Bounds on ground-state correlations in the spinless t–V model on the Lieb lattice at n = 1/2

Spinless fermions move on an infinite two-dimensional lattice with sites A, B and C in each cell. Each cell's bonds, with the far end's cell offset in brackets, are A–B, A–C, B–A(1,0), C–A(0,1). Coordination numbers are 4 for A, and 2 for B and C.

  H = Σ_bonds [−t T_ij + V q_i q_j],

with T_ij = c†_i c_j + h.c. and q_i = n_i − ½. Here t = 1 and V = −0.5. There are n = 1/2 fermions per site, or 3/2 per cell, and e is the ground-state energy per site. What can be proved about ⟨q(A00) q(B00)⟩ and ⟨T(A00,B00)⟩ and about other local means, in any ground state averaged over the translations and point symmetries of H? Sites are named by position, so B10 is site B of cell (1,0).

Bounds and proved ranges are rounded outwards (lower ends down, upper ends up). Percentages and ratios come from the printed numbers.

Averaging also over the particle–hole symmetry changes none of the means bounded here. The state's expectation values (moments) have the given density, and obey four more kinds of constraint. Minimizing and maximizing a mean over all symmetric moments that do so is a semidefinite program, whose dual certifies the range.

Positivity: ⟨O†O⟩ ≥ 0 for every O on one bond, and for all linear combinations of the following. Operators are taken from windows: those of radius 0 to 5, counted in bonds, around the sites A00 B00 C00 hold 3, 7, 15, 26, 41 and 57 sites. The largest supplies c_i. That of radius 4 supplies n_i; c†_i c_j; c_i c_j; q_i c_j. Here a pair i, j is a bond. Adjoints are included. Positivity is also imposed for all O on the sites B00 B01 A10 B10 C10 A11 B11. These involve 626 moments and give e ≥ −0.61271.

Energy: a ground state lies below every trial state. Uncorrelated sites, filled at random, have energy 0. A Hartree–Fock state in a tripled cell (densities that differ by up to 0.44 on equivalent sites) gives e ≤ −0.60182. Separate strips holding 15/16 of the bonds, in matrix-product states of bond dimension 50, give e ≤ −0.57946. Large domains of trial states with densities 1/3 and 2/3 give e ≤ −0.60588. So the moments' energy is held below −0.60588.

Stationarity: ⟨[H, O]⟩ = 0 for every number-conserving O. A search among O of low degree gave seven independent equations with no new moments, raising the bound to −0.61217.

Stability: the state is a ground state of H − μN for some chemical potential μ, so ⟨O†[H − μN, O]⟩ ≥ 0. This is imposed for linear combinations of one-site operators from the window of radius 4. Particle–hole symmetry allows μ = 0, so they may add or remove particles. For Hermitian O it is the sum rule ⟨[O, [H, O]]⟩ ≥ 0:
  O = q(A00) gives 4⟨T(A00,B00)⟩ ≥ 0.

The table has the proved ranges as constraints are added, and then as some are weakened again.
constraints | ⟨q(A00) q(B00)⟩ | ⟨T(A00,B00)⟩ | seconds
single bonds and energy | −0.2500 to 0.0304 | 0.4392 to 1.0000 | <0.1
positivity and energy | −0.0502 to −0.0011 | 0.4549 to 0.4795 | 5
+ stationarity | −0.0500 to −0.0085 | 0.4587 to 0.4794 | 4
+ stability | −0.0500 to −0.0085 | 0.4587 to 0.4794 | 4
no energy ceiling | −0.0608 to 0.0132 | 0.4287 to 0.4799 | 4
no energy ceiling and no stability | −0.1590 to 0.2500 | −0.4799 to 0.4799 | 3
For ⟨q(A00) q(B00)⟩, stationarity narrows the range by 15%. With no ceiling it is 1.8 times as wide, and there stability cuts 82% of the range. For ⟨T(A00,B00)⟩, stationarity narrows the range by 16%. With no ceiling it is 2.5 times as wide, and there stability cuts 95% of the range.

With all constraints, the proved ranges are these, beside uncertified values.
mean | bonds apart | proved range | best trial state | mean field
⟨T(A00,B00)⟩ | 1 | 0.4587 to 0.4794 | 0.4757 | 0.4781
⟨q(A00) q(B00)⟩ | 1 | −0.0500 to −0.0085 | −0.0426 | −0.0534
⟨q(B00) q(C00)⟩ | 2 | −0.054 to 0.077 | 0.038 | 0.005
⟨q(A00) q(A01)⟩ | 2 | −0.031 to 0.026 | 0.004 | 0.0002
⟨q(B00) q(B10)⟩ | 2 | −0.076 to 0.095 | 0.043 | 0.008

The ranges exclude the mean-field value of ⟨q(A00) q(B00)⟩. The energy itself is known to 1.0% of the 0.60588 gained over the uncorrelated sites: −0.61217 ≤ e ≤ −0.60588.